Two unequal rooms joined by three doors

The hard box 0 < x < 7, 0 < y < 5 has a thin hard wall at x = 6, open for 0 < y < 1, 2 < y < 3 and 4 < y < 5. Bound the lowest levels of the continuum −∇².

Bounds, including those on the lowest level's shift, are rounded outwards (lower ones down, upper ones up). Gaps, percentages and the shift come from the printed numbers.

Without the wall, the first levels are 74π²/1225 = 0.5962 and 149π²/1225 = 1.200. With the doors shut, the first is 61π²/900 = 0.6689399. At energy E, the mode sin qy with q = mπ/5 has κ = √(q² − E), and with unit value at the wall and zero at both ends, its slope drops there by D = κ(coth 6κ + coth κ).

Weinstein's method lowers the levels by relaxing ψ = 0 on the wall to the single condition ∫gψ dy = 0. Take g = 6 on (1, 1.25), 5 on (1.25, 1.75), 12 on (1.75, 2), 12 on (3, 3.25), 5 on (3.25, 3.75) and 6 on (3.75, 4), so that G = ∫g sin qy dy = [6 cos(q) − cos(5q/4) + 7 cos(7q/4) − 12 cos(2q) + 12 cos(3q) − 7 cos(13q/4) + cos(15q/4) − 6 cos(4q)]/q. At E = 0.659:

m | κ | D | G | G²/D ≤
1 | 0.514019i | −8.023 | 11.512 | −16.51
3 | 1.7012 | 3.520 | 1.748 | 0.87
5 | 3.035 | 6.084 | −7.858 | 10.15
7 | 4.3227 | 8.647 | 3.748 | 1.63
9 | 5.596 | 11.19 | −2.051 | 0.38
11 | 6.864 | 13.73 | 2.341 | 0.40
13 | 8.128 | 16.26 | 1.828 | 0.21
15 | 9.390 | 18.78 | −5.020 | 1.35
17 | 10.65 | 21.30 | 2.633 | 0.33
19 | 11.91 | 23.82 | −0.222 | 0.01

The modes that the table skips have G = 0. The later terms add at most 0.66, for a total of at most −0.52. A negative total means that the constraint removes the one level below E, so λ₁ ≥ 0.659. From above, let ψ solve −∇²ψ = Eψ in each room. Across the doors it is piecewise linear, with 0 at the ends and 1 at 0.5, 3 at 2.5 and 1 at 4.5. Its transform is F = [4 sin(q/2) − 2 sin(q) − 6 sin(2q) + 12 sin(5q/2) − 6 sin(3q) − 2 sin(4q) + 4 sin(9q/2)]/q². At E = 0.663:

m | κ | D | F | F²D ≤
1 | 0.517896i | −14.22 | 1.7942 | −45.77
3 | 1.700 | 3.517 | −0.641 | 1.45
5 | 3.03424 | 6.083 | 2.0264 | 24.98
7 | 4.322 | 8.646 | −0.4537 | 1.78
9 | 5.596 | 11.19 | 0.883 | 8.73
11 | 6.863 | 13.73 | −0.591 | 4.80
13 | 8.127 | 16.25 | 0.132 | 0.29
15 | 9.390 | 18.78 | −0.225 | 0.96
17 | 10.65 | 21.30 | 0.020 | 0.01
19 | 11.91 | 23.82 | −0.005 | 0.01

The modes that the table skips have F = 0. The later terms add at most 1.13, for a total of at most −1.63. This has the sign of ∫|∇ψ|² − Eψ², so λ₁ ≤ 0.663. With several functions of each kind the sums become matrices, whose negative eigenvalues count the levels. The first row below starts afresh, with a constant g on each piece of wall and a single hat function in each door, and later rows subdivide these, most finely near the wall's tips.

functions g, ψ | λ₁ | λ₂ | λ₃ | λ₄ | λ₁'s gap/shift | time
2, 3 | 0.6574 to 0.6628 | 1.441 to 1.466 | 1.846 to 1.850 | 2.644 to 2.662 | 62% | 80 ms
8, 7 | 0.6593 to 0.6614 | 1.450 to 1.460 | 1.847 to 1.849 | 2.650 to 2.657 | 24% | 0.1 s
16, 17 | 0.65997 to 0.66050 | 1.453 to 1.456 | 1.847 to 1.849 | 2.651 to 2.654 | 6.1% | 0.2 s
36, 41 | 0.660207 to 0.660248 | 1.454 to 1.455 | 1.847 to 1.848 | 2.652 to 2.653 | 0.47% | 0.4 s

The shift of λ₁ from the shut room is 0.008691 to 0.008733, and the table divides by the first. That is 12% of what removing the wall would give, with 60% of it open.